Ground-state bootstrap of a loop of three Josephson junctions

Superconducting islands 1 and 2 and the ground, 0, are joined by the junctions 1–0 (two pairs at a time), 1–2 (flux phase π) and 2–0 (area 0.5). A junction of the default area, 1, has capacitance C and Josephson energy 2, in units of e²/2C. H = 4nᵀc⁻¹n + V, where c is the capacitance matrix in units of C, nⱼ = −i ∂/∂φⱼ counts Cooper pairs, with no cut-off, and
  V = −cos φ₂ − 2 cos 2φ₁ + 2 cos(φ₁ − φ₂).
Bound the ground energy E₀ on both sides.

Bounds, including derived ones, are rounded outwards (lower ones down, upper ones up). Gaps and growth factors come from the printed numbers.

Here c = [2, −1; −1, 1.5], so the charging energy is 3n₁² + 4n₁n₂ + 4n₂². The ground state is invariant under (φ₁, φ₂) → (−φ₁, −φ₂). For an angle θ, write i[H, θ] = 2κm with [θ, m] = i, and V′ = i[m, V]. The stationarity of m sin tθ is the recursion 2κt⟨m cos tθ m⟩ = ⟨V′ sin tθ⟩ − ½κt³⟨cos tθ⟩. For instance, at t = 1:
  θ = 2φ₁: κ = 12, m = (3n₁ + 2n₂)/6, V′ = (sin φ₂ + 6 sin 2φ₁ − sin(φ₁ − φ₂))/3
    ⟨m cos θ m⟩ = (6 − 36⟨cos 2φ₁⟩ − ⟨cos(φ₁ + φ₂)⟩ − ⟨cos(2φ₁ + φ₂)⟩ + ⟨cos(2φ₁ − φ₂)⟩ − 6⟨cos 4φ₁⟩ + ⟨cos(3φ₁ − φ₂)⟩)/144
  θ = φ₁ − φ₂: κ = 3, m = (n₁ − 2n₂)/3, V′ = (−2 sin φ₂ + 4 sin 2φ₁ − 6 sin(φ₁ − φ₂))/3
    ⟨m cos θ m⟩ = (−6 + 2⟨cos φ₁⟩ + 4⟨cos(φ₁ + φ₂)⟩ − 9⟨cos(φ₁ − φ₂)⟩ − 2⟨cos(φ₁ − 2φ₂)⟩ − 4⟨cos(3φ₁ − φ₂)⟩ + 6⟨cos(2φ₁ − 2φ₂)⟩)/36
  θ = φ₂: κ = 4, m = 0.5n₁ + n₂, V′ = sin φ₂ + 2 sin 2φ₁ + sin(φ₁ − φ₂)
    ⟨m cos θ m⟩ = (1 − ⟨cos φ₁⟩ − 4⟨cos φ₂⟩ − ⟨cos 2φ₂⟩ − 2⟨cos(2φ₁ + φ₂)⟩ + 2⟨cos(2φ₁ − φ₂)⟩ + ⟨cos(φ₁ − 2φ₂)⟩)/16

For a real periodic F, H is the local energy ε = (H exp F)/exp F plus a positive form in the operators ∂ⱼ − ∂ⱼF. Take
  F = 0.19 cos φ₂ + 0.15 cos 2φ₁ − 0.42 cos(φ₁ − φ₂)
  ∂₁F = −0.3 sin 2φ₁ + 0.42 sin(φ₁ − φ₂)
  ∂₂F = −0.19 sin φ₂ − 0.42 sin(φ₁ − φ₂)
  ε = −0.4718 + 0.1596 cos φ₁ − 0.24 cos φ₂ − 0.2 cos 2φ₁ + 0.126 cos(φ₁ + φ₂) + 0.74 cos(φ₁ − φ₂) + 0.0722 cos 2φ₂ + 0.114 cos(2φ₁ + φ₂) − 0.114 cos(2φ₁ − φ₂) − 0.1596 cos(φ₁ − 2φ₂) + 0.135 cos 4φ₁ − 0.126 cos(3φ₁ − φ₂) + 0.2646 cos(2φ₁ − 2φ₂)
A sum of squares proves ε ≥ −1.56, so E₀ ≥ −1.56. With more harmonics,
  F = −0.13 cos φ₁ + 0.2 cos φ₂ + 0.13 cos 2φ₁ − 0.51 cos(φ₁ − φ₂) + 0.01 cos(φ₁ − 2φ₂) − 0.02 cos(2φ₁ − 2φ₂)
  ε = −0.59985 − 0.0826 cos φ₁ − 0.2408 cos φ₂ − 0.41465 cos 2φ₁ + 0.0806 cos(φ₁ + φ₂) + 0.4488 cos(φ₁ − φ₂) + 0.0891 cos 2φ₂ − 0.1014 cos 3φ₁ + 0.104 cos(2φ₁ + φ₂) − 0.0217 cos(2φ₁ − φ₂) + 0.0026 cos(φ₁ + 2φ₂) − 0.0992 cos(φ₁ − 2φ₂) + 0.1014 cos 4φ₁ − 0.1326 cos(3φ₁ − φ₂) + 0.15145 cos(2φ₁ − 2φ₂) + 0.012 cos(φ₁ − 3φ₂) + 0.0026 cos(3φ₁ − 2φ₂) − 0.0415 cos(2φ₁ − 3φ₂) − 0.0104 cos(4φ₁ − 2φ₂) + 0.0612 cos(3φ₁ − 3φ₂) + 0.00055 cos(2φ₁ − 4φ₂) − 0.002 cos(3φ₁ − 4φ₂) + 0.0024 cos(4φ₁ − 4φ₂)
Now ε ≥ −1.32, so E₀ ≥ −1.32.

At level L, an operator O combines products of up to L of V's exponentials, and of up to L − 1 with one nⱼ. Every state has ⟨O†O⟩ ≥ 0, and the ground state is stationary and has ⟨O†[H, O]⟩ ≥ 0 too. The least and greatest ⟨H⟩ that they allow bound E₀, by exactly checked semidefinite duals. The gap is from the lower bound to the best trial energy, relative to the energy gained from V, −E₀ ≈ 0.901.

L | operators | lower, from ⟨O†O⟩ alone | lower | upper | gap | seconds
1 | 9 | −1.607 | −1.193 | none | 0.32 | 0.05
2 | 39 | −0.927 | −0.9032 | 1.467 | 0.0023 | 0.4
3 | 103 | −0.9024 | −0.90115559 | 0.328 | 2.7×10⁻⁷ | 13

Trial states give E₀ ≤ −0.383 (a product state) and E₀ ≤ −0.90115535 (all |nⱼ| ≤ 15). The bootstrap's upper bound can't pass about −0.52, the ground energy with n shifted by (0, 0.5), whose commutators are the same. With constraints left out at level 2:

restriction | lower | distance from the best trial energy grows by
no exponential multiplies an nⱼ | −0.935 | ×17
only multiples of one term's angle | −0.937 | ×18
⟨O†[H, O]⟩ ≥ 0 only at level 1, stationarity kept | −0.923 | ×11
no product of two exponentials | −0.974 | ×36
no new operator uses φ₂ | −0.958 | ×28

The constraints bound other means too. The last two columns are uncertified.

mean of | certified at level 2, with ⟨H⟩ ≤ the trial energy | an optimum of ⟨O†O⟩ ≥ 0 at level 1 | product state
cos 2φ₁ | [0.175, 0.195] | 0.35 | 0.19
cos(φ₁ − φ₂) | [−0.548, −0.518] | −0.62 | −0.14
cos φ₂ | [0.294, 0.336] | 0.55 | 0.38
n₁² | [0.220, 0.249] | 0.23 | 0.12
n₁n₂ | [−0.162, −0.142] | −0.12 | 0 within 10⁻⁴
n₂² | [0.178, 0.200] | 0.17 | 0.075

O = 0.2 sin φ₂ − sin(φ₁ − φ₂) has zero mean, ⟨O[H, O]⟩ ≤ 1.62 and ⟨O²⟩ ≥ 0.409, so E₁ − E₀ ≤ 3.961 (diagonalization gives 2.176). Second-order perturbation theory gives −0.9583, which is provably too low.